Stretching zero-point energy of phosphoryl fluoride

Consider the 4 bonds of phosphoryl fluoride (SMILES O=P(F)(F)F), leaving out all other motion: 1 is O–P (1.456 Å, a = 2.05 Å⁻¹); 2, 3 and 4 are P–F (1.567 Å, a = 1.88 Å⁻¹). With Δrᵢ a bond's extension and aᵢ its Morse parameter, let xᵢ = aᵢΔrᵢ ∈ ℝ, pᵢ = −i∂/∂xᵢ and yᵢ = 1 − exp(−xᵢ). Wilson's kinetic matrix and B3LYP/def2-SVP force constants, rounded and without couplings under 0.4%, give symmetric matrices g and f. In cm⁻¹, H = p·gp + y·fy, with

p·gp = 6.72p₁² + 5.06(p₂² + p₃² + p₄²) − 1.9(p₁p₂ + p₁p₃ + p₁p₄) − 0.68(p₂p₃ + p₂p₄ + p₃p₄),
y·fy = 69300y₁² + 45200(y₂² + y₃² + y₄²) + 810(y₁y₂ + y₁y₃ + y₁y₄) + 3100(y₂y₃ + y₂y₄ + y₃y₄).

Bound its lowest eigenvalue E. All claims are about this model, not about experiment.

Bounds, including any figure marked "at least", are rounded outwards (lower ones down, upper ones up); within lower bounds, ε and d·η/2 are rounded up, and the bonds' energies down, while the full N is shrunk slightly. The percentages below come from the printed numbers.

Uncoupled, each bond would be a Morse oscillator with energy √(gᵢᵢfᵢᵢ) − gᵢᵢ/4, in all 680.739 + 3·476.973 = 2111.658. Since |2gᵢⱼpᵢpⱼ| ≤ ε(gᵢᵢpᵢ² + gⱼⱼpⱼ²) for ε = |gᵢⱼ|/√(gᵢᵢgⱼⱼ), and likewise for f, paying for the cross terms leaves the shares (0.511, 0.701, 0.701, 0.701) of the gᵢᵢ and (0.976, 0.922, 0.922, 0.922) of the fᵢᵢ. So E ≥ 481.07 + 3·383.58 = 1631.81, and with one quantum in bond 2 the next level is at least 2393.67.

Completing a square with any vector field F(x) gives p·gp ≥ div F − F·g⁻¹F. Take F = N(y − η) for a matrix N with diagonal d, so that div F = Σdᵢ(1 − yᵢ), and put η = f⁻¹d/2. What remains is a quadratic form, and

E ≥ tr N − d·η/2 whenever f − Nᵀg⁻¹N ⪰ 0.

For N = diag(532, 405.7, 405.7, 405.7) that matrix has the pivots 22900, 8780, 6590, 5.55, and E ≥ 1749.1 − 3.54. The choice N = √(gf) makes the matrix vanish. Its trace is half the sum of the harmonic frequencies 851.2, 971.0, 971.0, 1405.4, which before their rounding is at least 2099.310. It has d = (676.78, 474.18, 474.18, 474.18) and η = (0.00480, 0.00487, 0.00487, 0.00487), whose unrounded values give d·η/2 ≤ 5.087. A rounded version that passes the test exactly is N = [676.77, −38.25, −38.25, −38.25; −56.78, 474.17, −11.32, −11.32; −56.78, −11.32, 474.17, −11.32; −56.78, −11.32, −11.32, 474.17], which gives 2094.193.

From above, take the product of exp(−bᵢ(1 − mᵢ)xᵢ + bᵢyᵢ), with b = (101.6, 94.51, 94.51, 94.51) and means ⟨y⟩ = m = (0.00484, 0.00491, 0.00491, 0.00491). Its energy is 1053.53 (kinetic) + 1053.25 (variances) + 5.17 (m·fm). Ritz's method multiplies it by polynomials in y. Each distance below is to the best opposite bound, 2094.25684 or 2094.25715, relative to the anharmonic correction 5.087.

method | bound | distance | time
N diagonal | ≥ 1745.56 | 6850% | 20 ms
N full (16 entries) | ≥ 2094.223 | 0.67% | 7 ms
degree 0 (1 function) | ≤ 2112.0 | 349% | 20 ms
degree 2 (15 functions) | ≤ 2094.69 | 8.5% | 30 ms
degree 4 (70 functions) | ≤ 2094.270 | 0.26% | 30 ms
degree 6 (210 functions) | ≤ 2094.25751 | 0.013% | 50 ms
degree 8 (495 functions) | ≤ 2094.25715 | 0.0061% | 40 ms

Temple's inequality, with the variance 0.08907 at degree 8 and the next level's bound 2393.67, gives E ≥ 2094.25684. That beats the full N. So 2094.25684 ≤ E ≤ 2094.25715 for phosphoryl fluoride, and the uncoupled value is too high by at least 17.

Forcing some entries of N to zero, and maximizing its trace again, shows what the 2 kinds of pair with the largest |NᵢⱼNⱼᵢ| are worth; the loss is the fall in the lower bound. Couplings are relative to the geometric mean of the diagonal, and the correlation of the y's is the Ritz state's.

pairs | bonds | in g | in f | correlation | loss
(1,2) (1,3) (1,4) | O–P, P–F | −0.163 | 0.007 | −0.086 | 170
(2,3) (2,4) (3,4) | P–F, P–F | −0.067 | 0.034 | −0.055 | 60

Gaps and ratios use the printed bounds unless stated. Intermediate decimals and uncertified values are each rounded from full precision. The final lower bound is from Temple's inequality. The rounded N that is printed proves less.